The best shape of cluster for the t–J model on the tetragonal lattice at n = 3/5

Spin-½ electrons move on an infinite three-dimensional lattice, and the operators c are projected so that no site is doubly occupied. The bond vectors, in the lattice basis, are of two types:
  α (in the layers): (1,0,0), (0,1,0), with t = 1, J = 0.5
  β (between layers): (0,0,1), with t = 0.3, J = 0.04
Each site has six bonds.

  H = Σ_bonds [−t T_ij + J(S_i·S_j − (1/4) n_i n_j)],

with T_ij = Σ_σ (c†_iσ c_jσ + h.c.), n_i = n_i↑ + n_i↓ and S_i the spin at i. There are n = 3/5 electrons per site, and e is the ground-state energy per site.

Which of these clusters of seven sites gives the highest lower bound on e? Sites are named by position, so 100 is the site at (1,0,0).
  (a) 000 001 002 003 004 005 010
  (b) 011 012 013 100 110 111 120
  (c) 011 101 110 111 112 121 211
  (d) 021 101 110 111 121 131 211
  (e) 010 011 012 101 110 111 121
  (f) 010 011 020 021 100 110 121
  (g) 000 001 010 020 100 110 120
  (h) 001 010 011 021 101 111 121
  (i) 000 001 010 011 100 101 110

Bounds are rounded outwards (lower ones down, upper ones up). Gaps come from the printed numbers.

Averaging a ground state over the lattice's symmetries keeps its energy and gives equivalent terms equal means. So if a cluster operator h has the same total coefficient, for each type of term, as one cell of H − μ Σ n_i, then e − 0.6μ = ⟨h⟩, which is at least the lowest level λ of h over all sectors of particle number and Sᶻ. Each bound has its own best μ, and a cluster's means refer to a mixture of the lowest states of h with the right density. A cell has two α bonds and one β bond, so with the sites numbered as listed, equal weights are:
cluster | bonds | shape | weight of a bond (α, β) | of a site
(a) | α 17, β 12 23 34 45 56 | path | 2, 1/5 | 1/7
(b) | α 16 45 57, β 12 23 56 | tree | 2/3, 1/3 | 1/7
(c) | α 14 24 46 47, β 34 45 | star | 1/2, 1/2 | 1/7
(d) | α 15 24 45 47 56, β 34 | tree | 2/5, 1 | 1/7
(e) | α 15 26 46 67, β 12 23 56 | 4-ring, three dangling sites | 1/2, 1/3 | 1/7
(f) | α 13 16 24 47 56, β 12 34 | 4-ring, three dangling sites | 2/5, 1/2 | 1/7
(g) | α 13 15 34 36 47 56 67, β 12 | two 4-rings, one dangling site | 2/7, 1 | 1/7
(h) | α 13 15 34 36 47 56 67, β 23 | two 4-rings, one dangling site | 2/7, 1 | 1/7
(i) | α 13 15 24 26 37 57, β 12 34 56 | three 4-rings | 1/3, 1/3 | 1/7

Upper bounds come from trial states. Uncorrelated sites, filled at random, have energy −0.0936. A Fermi sea with one fixed spin direction on each site (a net spin of 0.30 per site) gives e ≤ −0.8072. Separate rods holding 5/9 of the bonds, in matrix-product states of bond dimension 120, give e ≤ −0.9228. A gap is the distance from a lower bound to −0.9228, relative to the energy −0.0936 + 0.9228 = 0.8292 gained over the uncorrelated sites.

Each bound is at its best μ. N lists the particle numbers in one optimal mixture, with uncertified probabilities.
cluster | equal weights | optimized weights | gap | N | seconds
(a) | −2.1625 | −1.9495 | 124% | 3 (0.109), 4 (0.591), 5 (0.277), 6 (0.020), others (0.003) | 1
(b) | −1.8912 | −1.7119 | 95% | 3 (0.15), 4 (0.53), 5 (0.30), 6 (0.02) | 0.6
(c) | −1.3633 | −1.3091 | 47% | 4 (0.80), 5 (0.20) | 0.2
(d) | −1.5609 | −1.4432 | 63% | 4 (0.80), 5 (0.20) | 0.4
(e) | −1.6525 | −1.4952 | 69% | 2 (0.05), 3 (0.03), 4 (0.65), 5 (0.21), 6 (0.06) | 0.7
(f) | −1.6460 | −1.5937 | 81% | 4 (0.80), 5 (0.20) | 0.6
(g) | −1.4684 | −1.4145 | 59% | 4 (0.80), 5 (0.20) | 0.8
(h) | −1.4304 | −1.3705 | 54% | 4 (0.80), 5 (0.20) | 0.5
(i) | −1.5587 | −1.4615 | 65% | 4 (0.80), 5 (0.20) | 0.5

Cluster (c) is best either way. More bonds do not settle it: (i) has 9, against 6 in (c). Reweighting helps (a) most, by 0.2130.

The weights of (a), at μ = 1.53, round to
  h = −2 T_17 − 0.27 T_12 − 0.03 T_23 + S_1·S_7 − 0.08 S_1·S_2 + 0.09 S_2·S_3 + 0.03 S_3·S_4 − 0.25 n_1 n_7 − 0.12 n_1 n_2 + 0.09 n_2 n_3 + 0.02 n_3 n_4 − 0.81 n_1 + 0.06 n_2 − 0.06 n_3 − 0.72 n_7.
With 0, 1, 2, … electrons the lowest levels are about 0.00, −2.78, −2.870, −2.870, −2.870, −2.869, −2.865, −2.61. The proved minimum gives e ≥ −2.8705 + 1.53 × 0.6 = −1.9525. A separate certificate, not shown, has less rounded coefficients, and its own minimum over all particle numbers gives −1.9495.

The weights of (h), at μ = 0.54, round to
  h = −0.74(T_13 + T_34)/2 − 0.28(T_15 + T_47)/2 − 0.48 T_36 − 0.5(T_56 + T_67)/2 − 0.3 T_23 + 0.38(S_1·S_3 + S_3·S_4)/2 + 0.06(S_1·S_5 + S_4·S_7)/2 + 0.24 S_3·S_6 + 0.32(S_5·S_6 + S_6·S_7)/2 + 0.04 S_2·S_3 + 0.14(n_1 n_3 + n_3 n_4)/2 − 0.19(n_1 n_5 + n_4 n_7)/2 + 0.03 n_3 n_6 − 0.23(n_5 n_6 + n_6 n_7)/2 − 0.01 n_2 n_3 − 0.15(n_1 + n_4)/2 − 0.04 n_2 − 0.43 n_3 + 0.14(n_5 + n_7)/2 − 0.06 n_6.
The levels are about 0.00, −1.08, −1.54, −1.62, −1.695, −1.695, −1.58, −1.22. The proved minimum gives e ≥ −1.6949 + 0.54 × 0.6 = −1.3709. A separate certificate with less rounded coefficients gives −1.3705.

For (c), at μ = 0.51, h is the sum over rows of the coefficient times the average of the operators.
operators | equal share | mean at equal shares (uncertified) | optimized coefficient, rounded
n_i, total −0.51:
  n_1, n_2, n_6, n_7 | 4/7 | 0.41 | −0.28
  n_3, n_5 | 2/7 | 0.99 | −0.01
  n_4 | 1/7 | 0.56 | −0.22
The terms that leave no choice add −2(T_14 + T_24 + T_46 + T_47)/4 − 0.3(T_34 + T_45)/2 + (S_1·S_4 + S_2·S_4 + S_4·S_6 + S_4·S_7)/4 − 0.25(n_1 n_4 + n_2 n_4 + n_4 n_6 + n_4 n_7)/4 + 0.04(S_3·S_4 + S_4·S_5)/2 − 0.01(n_3 n_4 + n_4 n_5)/2.
The levels are about 0.00, −1.17, −1.614, −1.614, −1.617, −1.615, −1.613, −1.15. The proved minimum gives e ≥ −1.6169 + 0.51 × 0.6 = −1.3109. A separate certificate with less rounded coefficients gives −1.3091. Equal weights let ⟨n_3⟩ exceed ⟨n_1⟩ by 0.58, and the optimum brings both to about 0.60.

The gap 0.3863 of (c) splits among the terms of H by the difference of their uncertified means:
term | coefficient per site | mean in the bound | in the best trial state | part of the gap
T_ij on α bonds | −2 | 0.534 | 0.384 | 0.300
T_ij on β bonds | −0.3 | 0.175 | 0.000 | 0.053
S_i·S_j on α bonds | 1 | −0.108 | −0.071 | 0.037
Three smaller terms, not listed, make up −0.004.

Two shapes can share H, each adding its own λ. Pairing (c) with (h) gives −1.3074 and with (g) −1.3075, and pairing it with (a), (b), (d), (e), (f) or (i) gains nothing at this precision.

Result: −1.3074 ≤ e ≤ −0.9228, a gap of 46%. The lower bound comes from pairing (c) with (h), by a separate certificate that is not shown. The best mean-field energy found, −0.8072, is too high by 0.1156 to 0.5002.

With J tripled, the optimized bounds become (a) −2.3721, (b) −2.2264, (c) −1.6927, (d) −1.8641, (e) −1.9434, (f) −2.0714, (g) −1.8288, (h) −1.7629 and (i) −1.9552, so the lead is unchanged.